Lower bounds from smaller clusters, for charges (+2, −1, −2, +2) of masses (5, 3, 2, 1) in a plane

Four point charges move in a continuous plane, with H = Σ pᵢ²/2mᵢ + Σᵢ<ⱼ qᵢqⱼ/rᵢⱼ and ħ = 1. Particles 1 to 4 have charges +2, −1, −2, +2 and masses 5, 3, 2, 1. E is the bottom of the spectrum, at zero total momentum. Labels such as 12 name groups of particles. Bound E by splitting H.

Bounds are rounded outwards (lower ones down, upper ones up), with each ν in the sums over pairs rounded down. Gaps, and percentages of them, come from the printed numbers.

If H is split into pieces, E is at least the sum of their ground energies. An attraction −g/r with kinetic energy νk²/2, where the momentum k is conjugate to the separation, has the ground energy −2g²/ν. An isolated pair has ν = 1/mᵢ + 1/mⱼ:
attracting pairs | g | ν | energy alone
12 | 2 | 8/15 | −15
13 | 4 | 0.7 | −320/7
24 | 2 | 4/3 | −6
34 | 4 | 1.5 | −64/3

Drop the repulsions (14, 23) and divide each particle's kinetic energy equally among its attractions. Rounded down, the pairs get ν₁₂ = 4/15; ν₁₃ = 0.35; ν₂₄ = 2/3; ν₃₄ = 0.75, so E ≥ −2[4/(4/15) + 16/0.35 + 4/(2/3) + 16/0.75] ≥ −176.10. Better, particle 1 gives 0.11 to 12 and 0.89 to 13; 2 gives 0.95 to 12 and 0.05 to 24; 3 gives all to 13; 4 gives 0.32 to 24 and 0.68 to 34. Then ν₁₂ = 0.3386; ν₁₃ = 0.678; ν₂₄ = 0.3366; ν₃₄ = 0.68, and E ≥ −2[4/0.3386 + 16/0.678 + 4/0.3366 + 16/0.68] ≥ −141.66.

At zero total momentum p₁ can be eliminated, and any combination Σcₙpₙ with cⱼ − cᵢ = 1 (and c₁ = 0) is conjugate to the separation of i and j. A semidefinite program picks
k₁₂ = p₂ + 0.16p₃ + 0.354p₄, ν₁₂ = 0.414
k₁₃ = 0.26p₂ + p₃ + 0.482p₄, ν₁₃ = 0.649
k₂₄ = −0.322p₂ + 0.068p₃ + 0.678p₄, ν₂₄ = 0.586
k₃₄ = 0.112p₂ − 0.184p₃ + 0.816p₄, ν₃₄ = 1.091
To three decimals, Σνk² is 0.532p₂² + 0.699p₃² + 1.198p₄² + 0.399p₂·p₃ + 0.399p₂·p₄ + 0.399p₃·p₄, and twice the kinetic energy is 0.533p₂² + 0.7p₃² + 1.2p₄² + 0.4p₂·p₃ + 0.4p₂·p₄ + 0.4p₃·p₄. Unrounded, the latter minus the former is positive semidefinite. So E ≥ −2[4/0.414 + 16/0.649 + 4/0.586 + 16/1.091] ≥ −111.62.

A triple can also keep part of a repulsion. Each takes a positive part of the kinetic form, which fixes its three ν (rounded here, with their shares of the isolated values; the rest of each is spent in triples that lack that pair). Its energy is at least inf (hφ)/φ for its Hamiltonian h and any φ > 0 (Barta). Here log φ is a polynomial of 255 terms in compactified distances, and Bernstein expansions verify the infimum. With optimized shares:
123: potential −1.6/r₁₂ − 1.72/r₁₃ + 1.8/r₂₃, with ν₁₂ = 0.3231 (61%), ν₁₃ = 0.2992 (43%), ν₂₃ = 0.1854 (22%). Its pair 13 alone would have −19.78, and the triple is above −20.107.
124: potential −0.4/r₁₂ − 1.36/r₂₄ + 0.52/r₁₄, with ν₁₂ = 0.1680 (32%), ν₂₄ = 0.6479 (49%), ν₁₄ = 0.1874 (16%). Its pair 24 alone would have −5.710, and the triple is above −5.843.
134: potential −2.28/r₁₃ − 3.68/r₃₄ + 3.48/r₁₄, with ν₁₃ = 0.3991 (57%), ν₃₄ = 1.0500 (70%), ν₁₄ = 0.4798 (40%). Its pair 13 alone would have −26.05, and the triple is above −28.124.
234: potential −0.64/r₂₄ − 0.32/r₃₄ + 0.2/r₂₃, with ν₂₄ = 0.3582 (27%), ν₃₄ = 0.2508 (17%), ν₂₃ = 0.0189 (2.3%). Its pair 24 alone would have −2.287, and the triple is above −3.200, by a smaller φ of 71 terms.
So E ≥ −20.107 − 5.843 − 28.124 − 3.200 ≥ −57.28.

From above, 200 correlated Gaussians give E ≤ −52.59, in ball arithmetic. Relative to that energy:
pieces | E ≥ | gap | seconds
pairs, equal shares | −176.10 | 235% | –
pairs, tuned shares | −141.66 | 169% | –
pairs, mixed momenta | −111.62 | 112% | 0.03
triples | −57.28 | 8.9% | 290
Thus −57.28 ≤ E ≤ −52.59, from the row for triples. Triples close 92% of the gap that pairs leave.

The rest is uncertified. The triples' own trial energies add up to −56.33, so up to about 20% of their gap comes from bounding them, and the rest from the splitting. With the repulsions dropped, the best triples would give about −108. In the Gaussian state the repulsion is 15.7 (14) and 9.78 (23), or 43% of the pairs' gap of 59.03. Each triple's mean in that state exceeds its bound. The last column is the loss, relative to |E|, of the best splitting without that triple and its copies.
triple | mean | excess, over all copies | loss without it
123 | −18.941 | 1.166 | 17%
124 | −4.941 | 0.902 | 1.2%
134 | −26.329 | 1.795 | 40%
234 | −2.388 | 0.812 | under 0.5%

The relaxations' optimal ⟨1/r⟩, beside the Gaussian state's:
pairs | coupling | pairs' optimum | triples' optimum | Gaussians
12 | −2 | 19.3 | 8.8 | 6.31
13 | −4 | 24.7 | 20 | 21.7
14 | +4 | dropped | 4.3 | 3.93
23 | +2 | dropped | 4.9 | 4.89
24 | −2 | 13.7 | 7.5 | 6.06
34 | −4 | 14.7 | 6.8 | 4.82